The best shape of cluster for the extended Hubbard model on the simple cubic lattice at n = 3/5

Spin-½ electrons move on an infinite three-dimensional lattice. The bond vectors, in the lattice basis, are (1,0,0), (0,1,0), (0,0,1). Each site has six bonds.

  H = Σ_bonds [−t T_ij + V n_i n_j] + Σ_sites U d_i,

with T_ij = Σ_σ (c†_iσ c_jσ + h.c.), n_i = n_i↑ + n_i↓ and d_i = n_i↑ n_i↓. Here t = 1, V = 1 and U = 8. There are n = 3/5 electrons per site, and e is the ground-state energy per site.

Which of these clusters of seven sites gives the highest lower bound on e? Sites are named by position, so 100 is the site at (1,0,0).
  (a) 010 011 012 021 100 101 110
  (b) 010 011 012 101 111 121 211
  (c) 000 001 002 011 110 111 112
  (d) 001 010 011 012 021 111 211
  (e) 011 101 110 111 112 121 211
  (f) 001 002 010 011 101 102 110
  (g) 001 002 010 011 101 102 111
  (h) 000 001 002 010 011 100 101
  (i) 000 001 010 011 100 101 110

Bounds are rounded outwards (lower ones down, upper ones up). Gaps come from the printed numbers.

Averaging a ground state over the lattice's symmetries keeps its energy and gives equivalent terms equal means. So if a cluster operator h has the same total coefficient, for each type of term, as one cell of H − μ Σ n_i, then e − 0.6μ = ⟨h⟩, which is at least the lowest level λ of h over all sectors of particle number and Sᶻ. Each bound has its own best μ, and a cluster's means refer to a mixture of the lowest states of h with the right density. A cell has three bonds, so with the sites numbered as listed, equal weights are:
cluster | bonds | shape | weight of a bond | of a site
(a) | 12 17 23 24 56 57 | tree | 1/2 | 1/7
(b) | 12 23 25 45 56 57 | tree | 1/2 | 1/7
(c) | 12 23 24 46 56 67 | tree | 1/2 | 1/7
(d) | 13 23 34 35 36 67 | tree | 1/2 | 1/7
(e) | 14 24 34 45 46 47 | star | 1/2 | 1/7
(f) | 12 14 15 26 34 37 56 | 4-ring, three dangling sites | 3/7 | 1/7
(g) | 12 14 15 26 34 47 56 57 | two 4-rings, one dangling site | 3/8 | 1/7
(h) | 12 14 16 23 25 27 45 67 | two 4-rings, one dangling site | 3/8 | 1/7
(i) | 12 13 15 24 26 34 37 56 57 | three 4-rings | 1/3 | 1/7

Upper bounds come from trial states. Uncorrelated sites, filled at random so as to minimize just the on-site terms, have energy 1.08. A Hartree–Fock state in a doubled cell (local spins up to 0.39, a net spin of 0.20 per site, densities that differ by up to 0.69 on equivalent sites) gives e ≤ −0.1829. Separate rods holding 2/3 of the bonds, in matrix-product states of bond dimension 50, give e ≤ −0.0020. A gap is the distance from a lower bound to −0.1829, relative to the energy 1.08 + 0.1829 = 1.2629 gained over the uncorrelated sites.

Each bound is at its best μ. N lists the particle numbers in one optimal mixture, with uncertified probabilities.
cluster | equal weights | optimized weights | gap | N | seconds
(a) | −2.0644 | −1.8064 | 129% | 4 (0.86), 5 (0.08), 6 (0.06) | 2
(b) | −1.8711 | −1.4376 | 99% | 3 (0.10), 4 (0.60), 5 (0.30) | 0.9
(c) | −2.0197 | −1.7844 | 127% | 4 (0.90), 6 (0.10) | 0.7
(d) | −1.5527 | −1.1902 | 80% | 2 (0.126), 3 (0.378), 5 (0.160), 6 (0.336) | 1
(e) | −1.2477 | −1.0026 | 65% | 2 (0.503), 6 (0.283), 7 (0.214) | 0.6
(f) | −1.9077 | −1.6082 | 113% | 3 (0.010), 4 (0.815), 5 (0.139), 6 (0.036) | 1
(g) | −1.6042 | −1.3739 | 94% | 4 (0.80), 5 (0.20) | 2
(h) | −1.5295 | −1.2757 | 87% | 4 (0.803), 5 (0.194), others (0.003) | 1
(i) | −1.3280 | −1.2570 | 85% | 4 (0.80), 5 (0.20) | 0.6

Cluster (e) is best either way. More bonds do not settle it: (i) has 9, against 6 in (e). Reweighting helps (b) most, by 0.4335.

The weights of (a), at μ = 2.42, round to
  h = −1.21 T_12 − 0.62 T_17 − 1.15(T_23 + T_24)/2 − 0.01 T_56 − 0.01 T_57 + 1.81 d_1 + 4.68 d_2 + 0.94(d_3 + d_4)/2 + 0.12 d_5 + 0.45 d_7 + 0.8 n_1 n_2 + 2.01(n_2 n_3 + n_2 n_4)/2 − 0.01 n_5 n_6 + 0.2 n_5 n_7 + 0.08 n_1 − 1.24 n_2 − 1.28(n_3 + n_4)/2 − 0.12 n_5 + 0.14 n_7.
With 0, 1, 2, … electrons the lowest levels are about 0.00, −2.30, −3.15, −3.248, −3.261, −3.267, −3.268, −3.258, −3.17, −3.03, −2.83, −1.48, 0.30, 5.76, 15.16. The proved minimum gives e ≥ −3.2676 + 2.42 × 0.6 = −1.8156. A separate certificate, not shown, has less rounded coefficients, and its own minimum over all particle numbers gives −1.8064.

The weights of (d), at μ = 3.62, round to
  h = −2.34(T_13 + T_23 + T_34 + T_35)/4 − 0.61 T_36 − 0.05 T_67 + 1.95(d_1 + d_2 + d_4 + d_5)/4 + 5.39 d_3 + 0.67 d_6 − 0.01 d_7 + 2.24(n_1 n_3 + n_2 n_3 + n_3 n_4 + n_3 n_5)/4 + 0.75 n_3 n_6 + 0.01 n_6 n_7 − 1.55(n_1 + n_2 + n_4 + n_5)/4 − 1.61 n_3 − 0.48 n_6 + 0.02 n_7.
The levels are about 0.00, −2.46, −3.366, −3.363, −3.363, −3.361, −3.360, −3.349, −3.28, −3.00, −2.75, −2.52, −2.20, 2.80, 12.76. The proved minimum gives e ≥ −3.3657 + 3.62 × 0.6 = −1.1937. A separate certificate with less rounded coefficients gives −1.1902.

For (e), at μ = 3.73, h is the sum over rows of the coefficient times the average of the operators.
operators | equal share | mean at equal shares (uncertified) | optimized coefficient, rounded
d_i, total 8:
  d_1, d_2, d_3, d_5, d_6, d_7 | 6/7 | 0.01 | 2.62
  d_4 | 1/7 | 0.08 | 5.38
n_i, total −3.73:
  n_1, n_2, n_3, n_5, n_6, n_7 | 6/7 | 0.62 | −2.04
  n_4 | 1/7 | 0.50 | −1.69
The terms that leave no choice add −3(T_14 + T_24 + T_34 + T_45 + T_46 + T_47)/6 + 3(n_1 n_4 + n_2 n_4 + n_3 n_4 + n_4 n_5 + n_4 n_6 + n_4 n_7)/6.
The levels are about 0.00, −2.41, −3.244, −3.18, −3.16, −3.17, −3.238, −3.236, −2.98, −2.75, −2.54, −2.35, −2.18, 2.68, 12.54. The proved minimum gives e ≥ −3.2439 + 3.73 × 0.6 = −1.0059. A separate certificate with less rounded coefficients gives −1.0026. Equal weights let ⟨n_1⟩ exceed ⟨n_4⟩ by 0.12, and the optimum brings both to about 0.60.

The gap 0.8197 of (e) splits among the terms of H by the difference of their uncertified means:
term | coefficient per site | mean in the bound | in the best trial state | part of the gap
T_ij | −3 | 0.6851 | 0.3959 | 0.868
d_i | 8 | 0.0435 | 0.0433 | −0.002
n_i n_j | 3 | 0.2348 | 0.2195 | −0.046

Two shapes can share H, each adding its own λ. Pairing (e) with (a), (b), (c), (d), (f), (g), (h) or (i) gains nothing at this precision.

Result: −1.0026 ≤ e ≤ −0.1829, a gap of 65%. The lower bound comes from the separate certificate for cluster (e).

With U and V set to zero, the optimized bounds become (a) −3.0457, (b) −2.7245, (c) −3.0441, (d) −2.4593, (e) −2.2450, (f) −2.8433, (g) −2.6134, (h) −2.5369 and (i) −2.4619, so the lead is unchanged.